The order of the unnatural-parity 2p 4ℓ levels of charges −1, −1, +2 with masses 2, 1, ∞

Particles 1, 2 and 3 have charges −1, −1, +2 and masses 2, 1, ∞, and move in continuous space. With ħ = 1,
H = p₁²/4 + p₂²/2 − 2/r₁ − 2/r₂ + 1/r₁₂,
where r₁ and r₂ are measured from particle 3.
Without the repulsion, the third Pᵉ, the second D° and the lowest Fᵉ levels coincide, in the shell 2p 4ℓ. Only the levels of parity (−1)^(L+1) are meant (ᵉ is even and ° odd), whose sectors have no s orbitals. In all these sectors the continuum starts at E∞ = −1, the 2p energy of the pair (1, 3). Prove in which order the levels lie, by enclosing their binding energies B = E∞ − E.

Bounds and intervals are rounded outwards (lower ends down, upper ends up). So are the percentages, which come from the printed intervals.

First-order perturbation theory, which proves no order, starts from B = 0.1250 and raises the energies by these amounts:
level | direct repulsion | B
Pᵉ | 0.1165 | 0.0085
D° | 0.1220 | 0.0030
Fᵉ | 0.1239 | 0.0011
It suggests the energy order Pᵉ < D° < Fᵉ.

A proof needs an upper bound on one level to fall below a lower bound on another. Bazley's projection replaces 1/r₁₂ by the inverse of the matrix of r₁₂ on j hydrogenic states, which by Cauchy–Schwarz lowers every level. It bounds B for each level and for the next one of its sector:
level | j | B ≤ | next level's B ≤ | exponents of r₁, r₂ in its trial function
Pᵉ | 13 | 0.0345 | 0.0217 | (2, 0.19) (2.3, 2.3)
D° | 11 | 0.0321 | 0.0205 | (2, 0.19) (2.3, 2.3)
Fᵉ | 9 | 0.0316 | 0.0202 | (2, 0.33) (1.5, 1.5)

With ρ the bound on the next level, Temple's inequality E ≥ ⟨H⟩ − σ²/(ρ − ⟨H⟩) turns a function of small variance σ² into a lower bound, and Lehmann's method picks the best one. Rayleigh–Ritz gives the upper bound. The functions are those exponentials times angular factors and polynomials of degree up to Ω in r₁, r₂, r₁₂. Some exponents were tuned beforehand with dozens of terms, which the times leave out. Brackets give the best interval for B so far, Bazley's bound included. A level is refined, up to Ω = 11 or 380 terms, only while its interval overlaps another's, and otherwise keeps its last one.
Ω = 2 (up to 16 terms, 0.2 s): Pᵉ [0.0287, 0.0345], D° [0.0309, 0.0321], Fᵉ [0.03138, 0.03152]. Nothing new is decided.
Ω = 3 (up to 38 terms, 0.4 s): Pᵉ [0.0319, 0.0345], D° [0.03158, 0.03208], Fᵉ [0.031410, 0.031426]. In energy, this puts Pᵉ below Fᵉ; D° below Fᵉ.
Ω = 4 (up to 75 terms, 0.5 s): Pᵉ [0.0332, 0.0345], D° [0.03172, 0.03208]. In energy, this puts Pᵉ below D°.

So the energies obey Pᵉ < D° < Fᵉ. Between neighbours whose order is proved, B falls by 3.3 to 8.1% from Pᵉ to D° and 0.92 to 2.1% from D° to Fᵉ. First order has every proved pair right. Upper bounds on the energies alone would have put, for example, Fᵉ below D° at Ω = 2.